Adsorbed layer on the checkerboard lattice, with a hard core, V₂, V₂′, V₃ and V₅

The infinite checkerboard lattice consists of the integer points (x, y) with x + y odd, with metric R² = x² + y². Only symmetries that also keep the grid of points with x and y both even count. Each site has an occupation n = 0 or 1, and H = Σ V nᵢnⱼ, counting each pair once, with couplings labelled by symmetry class. No two particles may form a pair of class 1. The particles model adatoms on the bridge sites of an fcc(100) face, ignoring any lower symmetry of the substrate.

class | R² | example | pairs per site
1 | 2 | (1,0) to (0,1) | 2
2 | 4 | (−1,0) to (1,0) | 1
2′ | 4 | (0,1) to (2,1) | 1
3 | 8 | (−1,0) to (1,2) | 2
5 | 16 | (−3,0) to (1,0) | 1

Bound the least energy per site E₀ at each coverage θ from 0 to close packing, for (V₂, V₂′, V₃, V₅) = (−3, 1, 2, 1), (8, 2, 3, −1), (8, 5, 3, −4), (12, 7, 10, −2) and (12, 12, 2, 1).

With spatial averages θ = ⟨n⟩ and P = ⟨nᵢnⱼ⟩, the energy per site is E = V₂P₂ + V₂′P₂′ + 2V₃P₃ + V₅P₅. An inequality that holds in every state of a small cluster can be averaged over all the cluster's symmetry images. That makes it a linear constraint on these moments in any configuration, periodic or not. Below, a, b, c, … are the values on a cluster's sites, in order, and brackets give the classes of their pairs. Coexisting domains of two structures attain the chord between their points (θ, E). Kanamori's method proves a chord to be E₀ by writing E minus the chord as a sum of nonnegative terms.

For (−3, 1, 2, 1), E = −3P₂ + P₂′ + 4P₃ + P₅. A search of periodic cells suggests these structures, with moments (θ, P₂, P₂′, P₃, P₅):
I: the empty lattice; (0, 0, 0, 0, 0); E = 0
II: particles only where y ≡ 0 mod 4 (4-site cell); (1/4, 1/4, 0, 0, 1/4); E = −1/2
III: particles only where y ≡ 0 mod 3 (6-site cell); (1/3, 1/6, 1/6, 0, 1/6); E = −1/6
IV: particles only where y ≡ 0, 3, 5 mod 8 (8-site cell); (3/8, 1/4, 1/4, 1/8, 1/8); E = 1/8
V: particles only where x ≡ 1 mod 2 (2-site cell); (1/2, 1/2, 1/2, 1/2, 1/2); E = 3/2

On the straight row a (−1,0), b (1,0), c (3,0) [ab, bc in class 2; ac in 5], the integer N = a−b+c has ⟨N⟩ = θ and ⟨N²⟩ = 3θ − 4P₂ + 2P₅, so N(N−1) ≥ 0 gives L₁ = θ − 2P₂ + P₅ ≥ 0.
On the right triangle a (−1,0), b (1,0), c (1,2) [ab in 2; bc in 2′; ac in 3], (a−b+c)(a−b+c−1) ≥ 0 gives L₂ = θ − P₂ − P₂′ + P₃ ≥ 0.
Chord I–II is exact, as E + 2θ = L₁ + L₂ + 2P₂′ + 3P₃ ≥ 0.
On a (−1,0), b (1,0), c (3,0), d (1,2) [ab, bc in 2; bd in 2′; ad, cd in 3; ac in 5], N = a−b+c+d has ⟨N⟩ = 2θ and ⟨N²⟩ = 4θ − 4P₂ − 2P₂′ + 4P₃ + 2P₅, so N(N−1) ≥ 0 gives L₃ = θ − 2P₂ − P₂′ + 2P₃ + P₅ ≥ 0.
On the square a (1,0), b (0,1), c (2,1), d (1,2) [ab, ac, bd, cd excluded; ad, bc in 2′], N = a+b+c+d has ⟨N⟩ = 4θ and ⟨N²⟩ = 4θ + 4P₂′, so (N−1)(N−2) ≥ 0 gives L₄ = 1 − 4θ + 2P₂′ ≥ 0.
Chord II–III is exact, as E − (4θ − 3/2) = L₂ + L₃ + (3/2)L₄ + P₃ ≥ 0.
On the square a (0,−1), b (−1,0), c (1,0), d (0,1) [ab, ac, bd, cd excluded; ad, bc in 2], N = a+b+c+d has ⟨N⟩ = 4θ and ⟨N²⟩ = 4θ + 4P₂, so (N−1)(N−2) ≥ 0 gives L₅ = 1 − 4θ + 2P₂ ≥ 0.
Chord III–IV is exact, as E − (7θ − 5/2) = 2L₂ + L₃ + 2L₄ + (1/2)L₅ ≥ 0.
Chord IV–V is exact, as E − (11θ − 4) = L₁ + 4L₂ + (5/2)L₄ + (3/2)L₅ ≥ 0.
On (0,1), (2,1) [in class 2′], L₆ = ⟨b(1−a)⟩ = θ − P₂′ ≥ 0.
Also 1/2 − θ = (1/2)L₄ + L₆, so V is close-packed.

So at chemical potential μ the ground state has θ = 1/4 for −2 < μ < 4, θ = 1/3 for 4 < μ < 7 and θ = 3/8 for 7 < μ < 11. A linear program at fixed θ also bounds E₀, starting from the range that the one-site moment leaves each term alone (Fréchet's inequalities). The table gives its bound at the θ of II, III, IV and V as larger clusters are admitted, and the worst gap there, relative to |E| = 3/2 of V.

θ | 1/4 | 1/3 | 3/8 | 1/2 | gap
each term alone (Fréchet) | −3/4 | −1 | −9/8 | −3/2 | 200%
plus L on ≤ 3 sites | −1/2 | −2/3 | −3/4 | −1 | 167%
plus L on ≤ 4 sites | −1/2 | −1/6 | 1/8 | 3/2 | 0

For (8, 2, 3, −1), E = 8P₂ + 2P₂′ + 6P₃ − P₅. The candidates are:
I: θ = 0, E = 0
VI: particles only at (1,0), with periods (4,0), (0,4) (8-site 2×2 cell); (1/8, 0, 0, 0, 1/8); E = −1/8
VII: particles only where 3x − y ≡ 1 mod 12 (12-site cell); (1/6, 0, 0, 0, 1/12); E = −1/12
VIII: particles only where 2x − y ≡ 0 mod 5 (10-site √5×√5 cell); (1/5, 0, 0, 0, 0); E = 0
IX: particles only where y ≡ 1 mod 4 (4-site cell); (1/4, 0, 1/4, 0, 1/4); E = 1/4
III: θ = 1/3, E = 3/2
V: θ = 1/2, E = 15/2

On (−3,0), (1,0) [in class 5], L₇ = ⟨b(1−a)⟩ = θ − P₅ ≥ 0.
Chord I–VI is exact, as E + θ = L₇ + 8P₂ + 2P₂′ + 6P₃ ≥ 0.
On a (0,−1), b (2,−1), c (−1,0), d (1,0), e (3,0), f (0,1), g (2,1), k (−1,2), l (1,2), m (0,3), add these lines, whose means follow the arrows:
  e + m − (b + d + f + g + k + l) → −4θ
  2(af + cd) + bg + kl → 6P₂
  ab + ck + dl + fg → 4P₂′
  ag + bf + cl + dk → 4P₃
  −2(am + ce) → −4P₅
  bl + gk − (dm + ef) → 0, in a further class 4, with R² = 10
  bk − em → 0, in a further class 6, with R² = 18
Over 103 allowed states the least sum is −1, so L₈ = 1 − 4θ + 6P₂ + 4P₂′ + 4P₃ − 4P₅ ≥ 0.
Chord VI–VII is exact, as E − (θ − 1/4) = (1/4)L₈ + (13/2)P₂ + P₂′ + 5P₃ ≥ 0.
On a (0,−1), b (2,−1), c (−1,0), d (1,0), e (3,0), f (0,1), g (2,1), k (1,2), add:
  c + e − 2(a + b + d + f + g + k) → −10θ
  3(af + bg) + cd + de → 8P₂
  2(ab + dk + fg) → 6P₂′
  2(ag + bf) + ck + ek → 6P₃
  −4ce → −4P₅
  2(ak + bk) − (ae + bc + cg + ef) → 0, in class 4
Over 42 allowed states the least sum is −2, so L₉ = 1 − 5θ + 4P₂ + 3P₂′ + 3P₃ − 2P₅ ≥ 0.
Chord VII–VIII is exact, as E − ((5/2)θ − 1/2) = (1/2)L₉ + 6P₂ + (1/2)P₂′ + (9/2)P₃ ≥ 0.
On a (0,−1), b (−1,0), c (1,0), d (3,0), e (0,1), f (2,1), g (1,2), add:
  d − (a + b + c + e + f + g) → −5θ
  2ae + bc → 3P₂
  cg + ef → 2P₂′
  af + bg → 2P₃
  −bd → −P₅
  ag + bf − (ad + de) → 0, in class 4
Over 29 allowed states the least sum is −1, so L₁₀ = 1 − 5θ + 3P₂ + 2P₂′ + 2P₃ − P₅ ≥ 0.
Chord VIII–IX is exact, as E − (5θ − 1) = L₁₀ + 5P₂ + 4P₃ ≥ 0.
Chord IX–III is exact, as E − (15θ − 7/2) = (5/2)L₅ + L₁₀ + 4P₃ ≥ 0.
On a (−1,0), b (3,0), c (0,1), d (2,1), e (1,2) [ac, bd, ce, de excluded; cd in 2′; ae, be in 3; ab in 5], ⟨(1−b)(1−c)(1−d)(1−e) + a(1−b)(1−d) + (1−a)(1−c)(1−d)(1−e) + b(1−a)(1−c)⟩ = 2 − 6θ + 2P₂′ + 2P₃ − 2P₅, so L₁₁ = 1 − 3θ + P₂′ + P₃ − P₅ ≥ 0.
Chord III–V is exact, as E − (36θ − 21/2) = 5L₂ + 3L₄ + (13/2)L₅ + L₁₁ ≥ 0.
So θ = 1/8 for −1 < μ < 1, θ = 1/6 for 1 < μ < 5/2, θ = 1/5 for 5/2 < μ < 5, θ = 1/4 for 5 < μ < 15 and θ = 1/3 for 15 < μ < 36. At θ = 1/2 the linear program's bound, with Fréchet's inequalities always kept, drops from 15/2 to 12/5 without L₅. No other single L matters there.

For (8, 5, 3, −4), E = 8P₂ + 5P₂′ + 6P₃ − 4P₅. The candidates are:
I: θ = 0, E = 0
VI: θ = 1/8, E = −1/2
VII: θ = 1/6, E = −1/3
IX: θ = 1/4, E = 1/4
III: θ = 1/3, E = 3/2
V: θ = 1/2, E = 15/2

Chord I–VI is exact, as E + 4θ = 4L₇ + 8P₂ + 5P₂′ + 6P₃ ≥ 0.
Chord VI–VII is exact, as E − (4θ − 1) = L₈ + 2P₂ + P₂′ + 2P₃ ≥ 0.
Chord VII–IX is exact, as E − (7θ − 3/2) = (1/2)L₈ + L₉ + P₂ + P₃ ≥ 0.
On (−3,0), (1,0), (0,1) [bc excluded; ac in 4; ab in 5], (b+c−a)(b+c−a−1) ≥ 0 gives θ − P₅ − P₄ ≥ 0. On a (2,−1), b (−1,0), c (0,1), d (1,2) [bc, cd excluded; ac, bd in 3; ab, ad in 4], N = a+b+c+d has ⟨N⟩ = 4θ and ⟨N²⟩ = 4θ + 4P₃ + 4P₄, so (N−1)(N−2) ≥ 0 gives 1 − 4θ + 2P₃ + 2P₄ ≥ 0. Adding these two with weights 2 and 1 cancels P₄ and leaves L₁₂ = 1 − 2θ + 2P₃ − 2P₅ ≥ 0.
On a (0,−1), b (−1,0), c (1,0), d (3,0), e (0,1), f (2,1) [ab, ac, be, ce, cf, df excluded; ae, cd in 2; ef in 2′; af in 3; bd in 5], L₁₃ = ⟨aef + (1−a)(1−c)(1−d)(1−e)(1−f) + d(1−a)(1−b)(1−e)⟩ = 1 − 4θ + 2P₂ + P₂′ + P₃ − P₅ ≥ 0.
Chord IX–III is exact, as E − (15θ − 7/2) = 2L₁₀ + (1/2)L₁₂ + L₁₃ ≥ 0.
Chord III–V is exact, as E − (36θ − 21/2) = 2L₂ + (7/2)L₄ + 5L₅ + 2L₁₂ ≥ 0.
So θ = 1/8 for −4 < μ < 4, θ = 1/6 for 4 < μ < 7, θ = 1/4 for 7 < μ < 15 and θ = 1/3 for 15 < μ < 36. At θ = 1/2 the linear program's bound drops from 15/2 to 29/6 without L₅. No other single L matters there.

For (12, 7, 10, −2), E = 12P₂ + 7P₂′ + 20P₃ − 2P₅. The candidates are:
I: θ = 0, E = 0
VI: θ = 1/8, E = −1/4
VII: θ = 1/6, E = −1/6
VIII: θ = 1/5, E = 0
X: particles only at (3,0), (−2,1), (0,1), (3,2), with periods (4,4), (4,−4) (16-site 2√2×2√2 cell); (1/4, 0, 1/8, 0, 0); E = 7/8
III: θ = 1/3, E = 17/6
V: θ = 1/2, E = 37/2

Chord I–VI is exact, as E + 2θ = 2L₇ + 12P₂ + 7P₂′ + 20P₃ ≥ 0.
Chord VI–VII is exact, as E − (2θ − 1/2) = (1/2)L₈ + 9P₂ + 5P₂′ + 18P₃ ≥ 0.
Chord VII–VIII is exact, as E − (5θ − 1) = L₉ + 8P₂ + 4P₂′ + 17P₃ ≥ 0.
Chord VIII–X is exact, as E − ((35/2)θ − 7/2) = (7/2)L₁₀ + (3/2)P₂ + 13P₃ + (3/2)P₅ ≥ 0.
On the centred square a (0,−1), b (2,−1), c (1,0), d (0,1), e (2,1) [ac, bc, cd, ce excluded; ad, be in 2; ab, de in 2′; ae, bd in 3], N = a+b+c+d+e has ⟨N⟩ = 5θ and ⟨N²⟩ = 5θ + 4P₂ + 4P₂′ + 4P₃, so (N−1)(N−2) ≥ 0 gives L₁₄ = 1 − 5θ + 2P₂ + 2P₂′ + 2P₃ ≥ 0.
Chord X–III is exact, as E − ((47/2)θ − 5) = (3/2)L₅ + 2L₁₀ + (3/2)L₁₄ + 13P₃ ≥ 0.
Chord III–V is exact, as E − (94θ − 57/2) = 18L₂ + (25/2)L₄ + 15L₅ + L₁₂ ≥ 0.
So θ = 1/8 for −2 < μ < 2, θ = 1/6 for 2 < μ < 5, θ = 1/5 for 5 < μ < 35/2, θ = 1/4 for 35/2 < μ < 47/2 and θ = 1/3 for 47/2 < μ < 94. At θ = 1/2 the linear program's bound drops from 37/2 to 53/6 without L₅. No other single L matters there.

For (12, 12, 2, 1), E = 12P₂ + 12P₂′ + 4P₃ + P₅. The candidates are:
I: θ = 0, E = 0
VIII: θ = 1/5, E = 0
XI: particles only where 3x + y ≡ 1 mod 8 (8-site cell); (1/4, 0, 0, 1/8, 0); E = 1/2
XII: particles only where 2x − y ≡ 0, 2 mod 7 (14-site cell); (2/7, 1/14, 1/14, 1/14, 0); E = 2
III: θ = 1/3, E = 25/6
IV: θ = 3/8, E = 53/8
V: θ = 1/2, E = 29/2

Chord I–VIII is exact, as E = 12P₂ + 12P₂′ + 4P₃ + P₅ ≥ 0.
Chord VIII–XI is exact, as E − (10θ − 2) = 2L₁₄ + 8P₂ + 8P₂′ + P₅ ≥ 0.
Chord XI–XII is exact, as E − (42θ − 10) = 4L₄ + 4L₅ + 2L₁₄ + P₅ ≥ 0.
On a (1,−2), b (0,−1), c (2,−1), d (−1,0), e (1,0), f (3,0), g (−2,1), k (0,1), l (2,1), m (4,1), o (−1,2), p (1,2), r (3,2), s (0,3), t (2,3), u (1,4), add:
  −3(a + b + c + d + f + g + m + o + r + s + t + u) − 4(e + k + l + p) → −52θ
  bk + cl + de + ef + ks + lt + op + pr → 8P₂
  2(bc + do + ep + fr + kl + st) + ae + gk + lm + pu → 16P₂′
  2(ad + af + bg + cm + gs + mt + ou + ru) → 16P₃
  2(bs + ct + df + or) → 8P₅
  ag + am + gu + mu − (br + co + dt + fs) → 0, in class 6
Over 1,234 allowed states the least sum is −12, so L₁₅ = 3 − 13θ + 2P₂ + 4P₂′ + 4P₃ + 2P₅ ≥ 0.
Chord XII–III is exact, as E − ((91/2)θ − 11) = 4L₄ + (9/2)L₅ + L₁₄ + (1/2)L₁₅ ≥ 0.
Chord III–IV is exact, as E − (59θ − 31/2) = 2L₂ + L₃ + (15/2)L₄ + 8L₅ ≥ 0.
Chord IV–V is exact, as E − (63θ − 17) = L₁ + 4L₂ + 8L₄ + 9L₅ ≥ 0.
So θ = 1/5 for 0 < μ < 10, θ = 1/4 for 10 < μ < 42, θ = 2/7 for 42 < μ < 91/2, θ = 1/3 for 91/2 < μ < 59 and θ = 3/8 for 59 < μ < 63. At θ = 1/2 the linear program's bound drops from 29/2 to 14 without L₁ and 8 without L₅. No other single L matters there.

The searches whose results were kept took 0.5 s.